Effective mass along ∇y from the ground state's density, in an orthorhombic lattice with space group Pma2

In the infinite continuum, H = −∇² + (∇²√ρ)/√ρ has ground state √ρ, where

ρ = 1 + 0.2 C₁ − 0.35 C₂ + 0.25 C₃ + 0.35 C₄
C₁ = cos y
C₂ = sin z
C₃ = sin x sin y
C₄ = cos y cos z

The coordinates are the phases of the reciprocal basis vectors, in which ∇² = ∂x² + 1.5∂y² + 2∂z². For small k along ∇y the lowest band is φ|k|². Bound φ = m/m*, which is also a mean-field condensate's superfluid fraction at this density.

Bounds are rounded outwards (lower ones down, upper ones up). Percentages come from the printed numbers.

For periodic u, the state √ρ exp(iκ(y + u)) has energy κ²J, where J = ⟨ρ|∇(y + u)|²⟩ is a mean over the cell. The best u is exact to order κ², so φ = min J/1.5. Subdividing the cell proves 0.23 ≤ ρ ≤ 1.77, so φ ≥ 0.23. By Cauchy–Schwarz, any conserved current also gives a lower bound. A uniform one gives φ ≥ 1/⟨1/ρ⟩ ≥ 0.84, and straight streamlines (Leggett) the mean of each line's harmonic mean, φ ≥ 0.92. At fixed y, ρ averages to 1 + 0.2 cos y, so the best u(y) gives the harmonic mean of that, φ ≤ 0.980.

Any u has a residual r = ∇·ρ∇(y + u), and correcting it would lower J by exactly ⟨r (−∇·ρ∇)⁻¹ r⟩. Replacing ρ there by its extremes puts the minimum between J − R/0.23 and J − R/1.77, where R = ⟨r (−∇²)⁻¹ r⟩. These 14 waves are needed, with −∇²f = tf:

wave | t | mean square
f₁ = sin y | 1.5 | 1/2
f₂ = sin x cos y | 2.5 | 1/4
f₃ = sin y cos z | 3.5 | 1/4
f₄ = sin x | 1 | 1/2
f₅ = sin x cos z | 3 | 1/4
f₆ = sin y sin z | 3.5 | 1/4
f₇ = sin x cos y sin z | 4.5 | 1/8
f₈ = sin 2y | 6 | 1/2
f₉ = sin x cos 2y | 7 | 1/4
f₁₀ = sin 2y cos z | 8 | 1/4
f₁₁ = sin x cos 2y cos z | 9 | 1/8
f₁₂ = sin y sin 2z | 9.5 | 1/4
f₁₃ = cos 2x sin 2y | 10 | 1/4
f₁₄ = sin 2y cos 2z | 14 | 1/4

∇y·∇C₁ = −1.5 f₁, ∇y·∇C₂ = 0, ∇y·∇C₃ = 1.5 f₂ and ∇y·∇C₄ = −1.5 f₃. So u = 0 has r = −0.3 f₁ + 0.375 f₂ − 0.525 f₃ and R = 0.3²×(1/2)/1.5 + 0.375²×(1/4)/2.5 + 0.525²×(1/4)/3.5 ≈ 0.06375, giving 0.815 ≤ φ ≤ 0.976, which gains nothing from below. Next vary u in f₁, f₂ and f₃.

−∇·(C₁∇f₁) = (3/2) f₈
−∇·(C₂∇f₁) = (3/2) f₆
−∇·(C₃∇f₁) = −(3/2) f₉
−∇·(C₄∇f₁) = (3/2) f₁₀
−∇·(C₁∇f₂) = (1/2) f₄ + 2 f₉
−∇·(C₂∇f₂) = (5/2) f₇
−∇·(C₃∇f₂) = (3/4) f₈ − (5/4) f₁₃
−∇·(C₄∇f₂) = (1/2) f₅ + 2 f₁₁
−∇·(C₁∇f₃) = (5/2) f₁₀
−∇·(C₂∇f₃) = (11/4) f₁₂
−∇·(C₃∇f₃) = f₅ − (5/2) f₁₁
−∇·(C₄∇f₃) = (3/4) f₈ + (7/4) f₁₄

With coefficients c₁, c₂ and c₃, J = 1.5 + 0.3 c₁ − 0.1875 c₂ + 0.2625 c₃ + 0.75 c₁² + 0.625 c₂² + 0.875 c₃². Near its minimum, u = −0.2 f₁ + 0.15 f₂ − 0.15 f₃ has J ≈ 1.4363 and
r = −0.015 f₄ + 0.01125 f₅ − 0.105 f₆ + 0.13125 f₇ + 0.07125 f₈ − 0.135 f₉ + 0.18 f₁₀ − 0.19875 f₁₁ − 0.144375 f₁₂ + 0.046875 f₁₃ + 0.091875 f₁₄.
Then R ≈ 0.00478 (its largest parts being 21% from f₁₀, 16% from f₆ and 14% from f₉), so 0.943 ≤ φ ≤ 0.956. The best u has the symmetry of ∇y·∇ρ, and all such waves up to a cutoff give:

symmetrized waves in u | J/1.5 ≤ | φ ≥ | φ ≤ | width/(1 − φ) | time
7 with t ≤ 3.5 | 0.957 | 0.945 | 0.956 | 24% | 1 ms
16 with t ≤ 8 | 0.9551 | 0.9499 | 0.9544 | 9.7% | 5 ms
36 with t ≤ 13.5 | 0.9541 | 0.9524 | 0.9539 | 3.2% | 1 ms
81 with t ≤ 24 | 0.95356 | 0.95342 | 0.95355 | 0.28% | 6 ms
179 with t ≤ 41 | 0.953522 | 0.953503 | 0.953520 | 0.037% | 8 ms
398 with t ≤ 72 | 0.95351561 | 0.95351480 | 0.95351551 | 0.0015% | 24 ms

So 1.04875063 ≤ m*/m ≤ 1.04875142. Second order in ρ − 1 gives 1 − 0.06375/1.5, which is provably too high, by about 8.6% of 1 − φ. Along ∇x, φ lies in [0.9932, 0.9933], so that direction is lighter. Along ∇z, φ lies in [0.9142, 0.9143], so that direction is heavier.

Changing the modulation gives:

ρ | second order | certified φ
1 + 0.1 C₁ − 0.175 C₂ + 0.125 C₃ + 0.175 C₄ | 0.9894 | [0.9891, 0.9892]
1 − 0.35 C₂ + 0.25 C₃ + 0.35 C₄ | 0.9775 | [0.9761, 0.9762]
1 + 0.2 C₁ + 0.25 C₃ + 0.35 C₄ | 0.9575 | [0.9552, 0.9553]
1 + 0.2 C₁ − 0.35 C₂ + 0.35 C₄ | 0.9669 | [0.9641, 0.9642]
1 + 0.2 C₁ − 0.35 C₂ + 0.25 C₃ | 0.9706 | [0.9689, 0.9690]